Two-sided bounds on the ionization energies of H₃NO

H₃NO has N–O in that order along the threefold axis z, and one H in the yz plane. It has N–H = 1.05 Å, N–O = 1.32 Å and ∠HNO = 116°. Ĥ is the Coulomb Hamiltonian of 12 electrons (6 more are frozen) in 9 orbitals: 4a₁² 1e⁴ 5a₁² 2e⁴ of Hartree–Fock (RHF) in cc-pVDZ, and the lowest 3 of the 4 virtual combinations closest to the STO-3G space. Its rounded integrals define a finite-basis problem, not the continuum one. Energies are in eV, with totals counted from E(RHF) = −130.946 Eh. The Fock levels are 4a₁ −29.25, 1e −19.90 (59% on N), 5a₁ −15.85 (62% on O), 2e −9.95 (90% on O), 6a₁ 13.11 (59% on H) and 3e 13.87 (58% on H). Percentages are uncertified weights of orbitals on sets of like atoms and, below, of vectors in excitations i → a of the RHF determinant (only the largest are listed).

ψ is the lowest of 1292 ¹A′ states (in Cs). Bound the vertical ionization energies I₁ ≤ I₂ ≤ …, counted within each symmetry, to ²A″ and ²A′ states of H₃NO⁺ in the same orbitals, with trial spaces of up to n + 1 holes and n particles (1h, 2h1p, …) and sharp floors under higher levels. Bounds are rounded outwards. Widths are taken from the printed bounds; other table entries, intermediate steps and diagnostics use unrounded values.

As exceptions, the intervals for I + ε and comparisons between bounds come from the printed numbers. In the tables, the Ritz value θ₁ is an upper bound, and so is rounded up.

A converged Temple bound fixes ψ's energy at −1.5816. Counted from there, Ritz values θ_j are upper bounds on I_j. Let W be the Gram matrix of their residuals, with W₁₁ = σ₁². Let β_m be level m + 1, rounded down after an untimed diagonalization and proved by a Cholesky factorization, so that I_(m+1) ≥ β_m. If θ_m < β_m, the eigenvalues of the m×m matrix θ_j δ_jk − W_jk/√((β_m − θ_j)(β_m − θ_k)) are lower bounds on I₁ to I_m (Lehmann; Temple for m = 1).

²A″ has 3000 states, beginning with 95% 2e hole, 92% 1e hole, 53% 1e 2e → 3e and 34% 1e 2e → 3e, and β₁ = 19.28, β₂ = 25.39 and β₃ = 25.91. The bare 2e hole has θ = 9.945 + 1.582, and 27% of its variance is from 2h1p terms; its largest part is 35% 1e² 2e → 3e². At 2h1p, θ₁ = 10.591, θ₂ = 20.160, W₁₁ = 63.85, W₂₂ = 39.57 and |W₁₂| = 6.968. Temple gives I₁ ≥ 10.591 − 63.85/(19.28 − 10.591) ≈ 3.24. For m = 2 the diagonal is 10.591 − 63.85/14.799 = 6.28 and 20.160 − 39.57/5.230 = 12.59, and the coupling 6.968/√(14.799×5.230) = 0.792, so I₁ ≥ 6.17 and I₂ ≥ 12.69.
space | size | ms | θ₁ | σ₁ | I₁ ≥ (m = 1) | I₁ ≥ (m = 2) | I₁ ≥ (m = 3) | I₂ without β₁
1h | 2 | 19 | 11.53 | 10.1 | −1.57 | −1.20 | – | [4.43, 21.49]
2h1p | 54 | 31 | 10.60 | 7.99 | 3.24 | 6.17 | – | [12.69, 20.17]
3h2p | 396 | 46 | 9.42 | 2.56 | 8.75 | 9.00 | – | [18.36, 19.38]
4h3p | 1292 | 520 | 9.37 | 1.37 | 9.17 | 9.24 | 9.24 | [19.17, 19.30]
5h4p | 2358 | 3100 | 9.3419 | 0.320 | 9.3315 | 9.3354 | 9.3356 | [19.2803, 19.2887]
6h5p | 2898 | 5400 | 9.3412 | 0.0818 | 9.3404 | 9.3407 | 9.3407 | [19.2880, 19.2883]
At 2h1p, m = 2 is 1.7 times as tight as Temple.

²A′ has 3048 states, beginning with 95% 2e hole, 94% 5a₁ hole, 92% 1e hole and 53% 1e 2e → 3e, and β₁ = 14.96, β₂ = 19.28 and β₃ = 25.39. The bare 2e hole has θ = 9.945 + 1.582, and 27% of its variance is from 2h1p terms; its largest part is 35% 1e² 2e → 3e². At 3h2p, Temple gives I₁ ≥ 9.417 − 2.563²/(14.96 − 9.417) ≈ 8.23.
space | size | ms | θ₁ | σ₁ | I₁ ≥ (m = 1) | I₁ ≥ (m = 2) | I₁ ≥ (m = 3) | I₂ without β₁ | I₃ without β₂
1h | 4 | 30 | 11.53 | 10.1 | −18.04 | −44.83 | −1.20 | [2.94, 17.43] | [4.43, 21.49]
2h1p | 60 | 28 | 10.60 | 7.99 | −4.03 | −1.59 | 6.17 | [10.04, 16.10] | [12.69, 20.17]
3h2p | 408 | 35 | 9.42 | 2.56 | 8.23 | 8.75 | 9.00 | [14.24, 15.06] | [18.36, 19.38]
4h3p | 1312 | 310 | 9.37 | 1.37 | 9.02 | 9.17 | 9.24 | [14.83, 14.98] | [19.17, 19.30]
5h4p | 2388 | 3000 | 9.3419 | 0.320 | 9.3236 | 9.3315 | 9.3354 | [14.949, 14.963] | [19.2797, 19.2887]
6h5p | 2940 | 5300 | 9.3412 | 0.0818 | 9.3399 | 9.3404 | 9.3407 | [14.9609, 14.9614] | [19.2880, 19.2883]
At 2h1p, m = 3 is 3.3 times as tight as Temple.

The best bounds, including those from β, compare with Koopmans' theorem (ε is the Fock level, as rounded) as follows, for the distinct tabulated levels enclosed to within 2 eV:
state | largest part | I | width/I | Koopmans' −ε | I + ε
1 ²A″ | 95% 2e hole | [9.3407, 9.3412] | 0.0054% | 9.95 | [−0.6093, −0.6088]
2 ²A′ | 94% 5a₁ hole | [14.9609, 14.9614] | 0.0033% | 15.85 | [−0.8891, −0.8886]
2 ²A″ | 92% 1e hole | [19.2880, 19.2883] | 0.0016% | 19.90 | [−0.6120, −0.6117]